Exactly solvable pieces for the SU(3) Heisenberg model on a 2/9-depleted body-centred cubic lattice, J = (1, 1, 1/2, 1/3)

SU(3) spins, each with three colours, sit on an infinite body-centred cubic lattice with 2/9 of its sites removed. Its 3D cell has seven sites (A1 to A6, B), and A3(−1,−1,0) is A3 shifted by (−1,−1,0) cells. Each cell's 21 bonds form four symmetry classes:
class 1, J₁ = 1: A1–A3(−1,−1,0), A1–A6, A2–A3, A2–A5(0,0,−1), A4–A5(−1,0,0), A4–A6(0,1,1) (making hexagons)
class 2, J₂ = 1: A1–B, A2–B, A3–B(0,1,0), A4–B, A5–B, A6–B(0,0,−1) (making six-arm stars)
class 3, J₃ = 1/2: A1–A5(−1,0,0), A2–A6, A3–A4 (making dimers)
class 4, J₄ = 1/3: A1–A2(−1,0,0), A1–A4(0,−1,0), A2–A4(0,0,−1), A3–A5, A3–A6(0,1,0), A5–A6(1,0,1) (making chains)
H = Σ J Pᵢⱼ counts each bond once, and Pᵢⱼ swaps two sites' colours. Bound the ground-state energy per site, e.

Decimal bounds are rounded outwards (lower ones down, upper ones up). Gaps and percentages come from the printed numbers.

Let pₖ be the mean of ⟨P⟩ over class k. The classes have 6/7, 6/7, 3/7 and 6/7 bonds per site, so e = (6/7)p₁ + (6/7)p₂ + (3/14)p₃ + (2/7)p₄. An operator inequality on a small piece, averaged over its symmetry copies, constrains p₁, p₂, p₃ and p₄ in any state. Minimizing e under such constraints gives a lower bound. A piece's sites are numbered as listed. The sum C of all swaps within a set equals Σ (column − row) over the boxes of its Young diagram, which has at most three rows, and subsets' diagrams combine by the Littlewood–Richardson rule. Diagrams are given by row lengths, in the order of the C terms.

Single bonds allow −1 ≤ p₁, p₂, p₃, p₄ ≤ 1, so e ≥ −31/14, with the optimum p = (−1, −1, −1, −1).

Stars.
(a) On the four-arm star {A1, A6, B, A5(−1,0,0), A3(−1,−1,0)}, P₁₂+P₁₃+P₁₄+P₁₅ = C(1…5) − C(2…5) has minimum −2, at [2,2,1] [2,2] (C = −2, 0) and [3,1,1] [3,1] (C = 0, 2), and next −1, at [4,1] [4] (C = 5, 6). Its bonds 1–2, 1–5 (class 1), 1–3 (class 2) and 1–4 (class 3) give 2p₁ + p₂ + p₃ ≥ −2, which the last optimum's −4 violates.
(b) The four-arm star {A1, A6, B, A2(−1,0,0), A3(−1,−1,0)} has the levels of (a). Its bonds 1–2, 1–5 (class 1), 1–3 (class 2) and 1–4 (class 4) give 2p₁ + p₂ + p₄ ≥ −2, which the last optimum's −4 violates.
(c) On the five-arm star {A1, A6, B, A2(−1,0,0), A4(0,−1,0), A3(−1,−1,0)}, P₁₂+P₁₃+P₁₄+P₁₅+P₁₆ = C(1…6) − C(2…6) has minimum −2, at [3,2,1] [3,2] (C = 0, 2) and [4,1,1] [4,1] (C = 3, 5), and next −1, for example at [2³] [2,2,1] (C = −3, −2). Its bonds 1–2, 1–6 (class 1), 1–3 (class 2) and 1–4, 1–5 (class 4) give 2p₁ + p₂ + 2p₄ ≥ −2, which the last optimum's −5 violates.
(d) On the six-arm star {B, A1, A2, A4, A5, A3(0,−1,0), A6(0,0,1)}, P₁₂+P₁₃+P₁₄+P₁₅+P₁₆+P₁₇ = C(1…7) − C(2…7) has minimum −2, at [3,3,1] [3,3] (C = 1, 3), [4,2,1] [4,2] (C = 3, 5) and [5,1,1] [5,1] (C = 7, 9), and next −1. Its six bonds of class 2 give 6p₂ ≥ −2, which the last optimum's −6 violates.
By (a), (b), (c) and (d), e = (3/14)(2p₁ + p₂ + p₃) + (1/7)(2p₁ + p₂ + p₄) + (1/14)(2p₁ + p₂ + 2p₄) + (1/14)(6p₂) ≥ −3/7 − 2/7 − 1/7 − 1/7 = −1, now at p = (−5/6, −1/3, 0, 0).

Complete multipartite pieces.
(e) On the square {A1, A2, A6, B} (opposite corners first), P₁₃+P₁₄+P₂₃+P₂₄ = C(1…4) − C(3,4) − C(1,2) has minimum −2, at [2,1,1] [2] [1,1] (C = −2, 1, −1) and [2,2] [2] [2] (C = 0, 1, 1), up to swapping like groups of sites, and next 0, for example at [2,1,1] [1,1] [1,1] (C = −2, −1, −1). Its bonds 1–3 (class 1), 1–4, 2–4 (class 2) and 2–3 (class 3) give p₁ + 2p₂ + p₃ ≥ −2, which the last optimum's −3/2 satisfies.
They gain nothing, as p = (−5/6, −1/3, 0, 0) still satisfies all 7 inequalities kept for these pieces. The others aren't listed here.

Trial states give upper bounds.
A group of n sites, antisymmetrized in n colours, has P = −1 inside. Between groups of n and m sites with s colours in common, ⟨P⟩ = s/(nm).
Colour {A1, B, A3(0,−1,0)} with 1,2,3, {A2, A3, A5(0,0,−1)} with 1,2,3, {A4, A6(0,1,1)} with 1,2, {A5, A2(0,0,1), B(0,0,1)} with 1,2,3 and {A1(0,0,1), A4(0,−1,0), A6(0,0,1)} with 1,2,3, and repeat by (1,0,0), (0,1,1) and (0,1,−1). Then p₁ = (6 × (−1) + 6 × 1/3)/12 = −1/3, p₂ = (3 × (−1) + 9 × 1/3)/12 = 0, p₃ = 1/3 and p₄ = 1/3, so e ≤ −5/42 < −0.1190.
Random colours have e = 31/42, and the trial state gains 6/7 on that.

Each row keeps the pieces above it, except in the last column. Gaps run from the exact fractions above to the −5/42 of the trial state, relative to that gain.
pieces added | inequalities kept for these pieces (the strongest for each left side) | e ≥ | gap | e ≥ from these and single bonds
single bonds | 8 | −2.2143 | 244% | −2.2143
stars | 29 | −1.0000 | 103% | −1.0000
complete multipartite pieces | 7 | −1.0000 | 103% | −1.2858
The last column also rests on:
  p₁ + 2p₂ + p₄ ≥ −2, from equal weights on the square {A1, A3(0,−1,0), A6, B} (opposite corners first)
  2p₁ + 2p₄ ≥ −2, from equal weights on the square {A1, A5(−1,−1,0), A4(0,−1,0), A3(−1,−1,0)} (opposite corners first)
  for complete multipartite pieces, e = (5/14)p₁ + (3/14)(p₁ + 2p₂ + p₃) + (3/14)(p₁ + 2p₂ + p₄) + (1/28)(2p₁ + 2p₄) ≥ −5/14 − 3/7 − 3/7 − 1/14 = −9/7
Of the inequalities kept in all rows together, 29 aren't printed above, as no bound in the table needs them.

So −1.0000 ≤ e ≤ −0.1190. The trial state leaves slack 5/3 in (a), 5/3 in (b), 2 in (c) and 2 in (d). Multiplied by 3/14, 1/7, 1/14 and 1/14, that is 41%, 27%, 16% and 16% of the gap of 37/42. With e ≤ −5/42, single bonds and the lettered inequalities force p₁ ≤ 0.778; p₂ ≥ −0.334.

With unweighted pieces alone, the bound depends on the number of colours as follows:
colours | inequalities that decide | e ≥
2 | 2p₁ + p₂ + p₃ ≥ −1 (four-arm star); 2p₁ + p₂ + p₄ ≥ −1 (four-arm star); 2p₁ + p₂ + 2p₄ ≥ −1 (five-arm star); 6p₂ ≥ −1 (six-arm star) | −1/2
3 | 2p₁ + p₂ + p₃ ≥ −2 (four-arm star); 2p₁ + p₂ + p₄ ≥ −2 (four-arm star); 2p₁ + p₂ + 2p₄ ≥ −2 (five-arm star); 6p₂ ≥ −2 (six-arm star) | −1
4 | p₁ ≥ −1 (bond); 2p₁ + p₂ + p₃ ≥ −3 (four-arm star); 6p₂ ≥ −3 (six-arm star); 2p₁ + p₂ + p₃ + 2p₄ ≥ −3 (six-arm star) | −39/28
5 | p₁ ≥ −1 (bond); p₃ ≥ −1 (bond); 6p₂ ≥ −4 (six-arm star); 2p₁ + p₂ + p₃ + 2p₄ ≥ −4 (six-arm star) | −71/42
6 | p₁ ≥ −1 (bond); p₃ ≥ −1 (bond); 6p₂ ≥ −5 (six-arm star); 2p₁ + p₂ + p₃ + 2p₄ ≥ −5 (six-arm star) | −41/21
8 | p₁ ≥ −1 (bond); p₂ ≥ −1 (bond); p₃ ≥ −1 (bond); p₄ ≥ −1 (bond) | −31/14